An electron in a tetragonal nanocrystal with 14 facets

In nm, the crystal is cut out by z ≤ 4, x + y ≤ 6 and 2x + z ≤ 9, with their images under all sign changes and the exchange of x and y. Bound the lowest eigenvalue λ of the continuum −∇² with hard walls, and the confinement energy 38.1λ/m meV for an effective mass of m = 0.1 electron masses.

Bounds are rounded outwards (lower ones down, upper ones up). Gaps, percentages and energies in meV come from the printed bounds.

facet | copies | corners | area | distance from (0, 0, 0) | copies×area/distance
z = 4 | 2 | (−5/2, −5/2, 4), (5/2, −5/2, 4), (5/2, 5/2, 4), (−5/2, 5/2, 4) | 25 | 4 | 25/2
x + y = 6 | 4 | (3, 3, −3), (3/2, 9/2, 0), (3, 3, 3), (9/2, 3/2, 0) | 9√2 | 3√2 | 12
2x + z = 9 | 8 | (9/2, −3/2, 0), (9/2, 3/2, 0), (3, 3, 3), (5/2, 5/2, 4), (5/2, −5/2, 4), (3, −3, 3) | 19√5/2 | 9√5/5 | 380/9

The volume is 200/3 + 72 + 228 = 1100/3, and a ball of that volume has a lower level (Faber–Krahn), so λ ≥ 0.5006. A trial state that is constant on scaled copies of the surface gives λ ≤ π²Σ(area/distance)/(3×volume) ≈ π²×66.722/(3×366.67), at most 0.5987.

The section at height z or −z has the area S = 63 − 6z − z² for 0 ≤ z ≤ 3 and 81 − 18z + z² for 3 ≤ z ≤ 4. By Faber–Krahn in the plane it costs at least V = (2.4048255…)²π/S, so the lowest level of −f″ + Vf is a lower bound. With each slab's least V, integrate −f″ + Vf = 0.489f downwards from f(4) = 0:

down to z | largest S | V ≥ | −f′/f
3.75 | 27.56 | 0.659 | 4.01
3.5 | 30.25 | 0.600 | 2.02
3.25 | 33.06 | 0.549 | 1.35
3 | 36.00 | 0.504 | 1.01
2.75 | 38.94 | 0.466 | 0.804
2.5 | 41.75 | 0.435 | 0.658
2.25 | 44.44 | 0.408 | 0.548
2 | 47.00 | 0.386 | 0.459
1.75 | 49.44 | 0.367 | 0.384
1.5 | 51.75 | 0.351 | 0.319
1.25 | 53.94 | 0.336 | 0.260
1 | 56.00 | 0.324 | 0.205
0.75 | 57.94 | 0.313 | 0.153
0.5 | 59.75 | 0.304 | 0.103
0.25 | 61.44 | 0.295 | 0.052
0 | 63.00 | 0.288 | 0.0020

With no node and f still growing at the middle, λ ≥ 0.489. Among states even under x → −x, y → −y and z → −z, Liu's Crouzeix–Raviart bound (9920 faces) puts the first two levels above 0.498 and 1.52. Given the second, Lehmann–Goerisch turns each Ritz upper bound into a lower one, here with polynomials on 70 tetrahedra:

degree | functions | lower | upper | gap/upper | time
2 | 108 | 0.5195 | 0.5289 | 1.8% | 20 ms
3 | 346 | 0.52257 | 0.52295 | 0.073% | 40 ms
4 | 800 | 0.522696 | 0.522774 | 0.015% | 90 ms
6 | 2636 | 0.5227271 | 0.5227370 | 0.0019% | 0.5 s

With 0.5227271 ≤ λ ≤ 0.5227370, the energy is 199.159 to 199.163 meV, of which Faber–Krahn proves 96% and the slices 94%. The lowest level that is odd under x → −x lies in [1.06688, 1.06717], by the same method, so it is 207.31 to 207.44 meV higher. The lowest level that is odd under z → −z lies in [1.06062, 1.06079], by the same method, so it is 204.93 to 205.01 meV higher.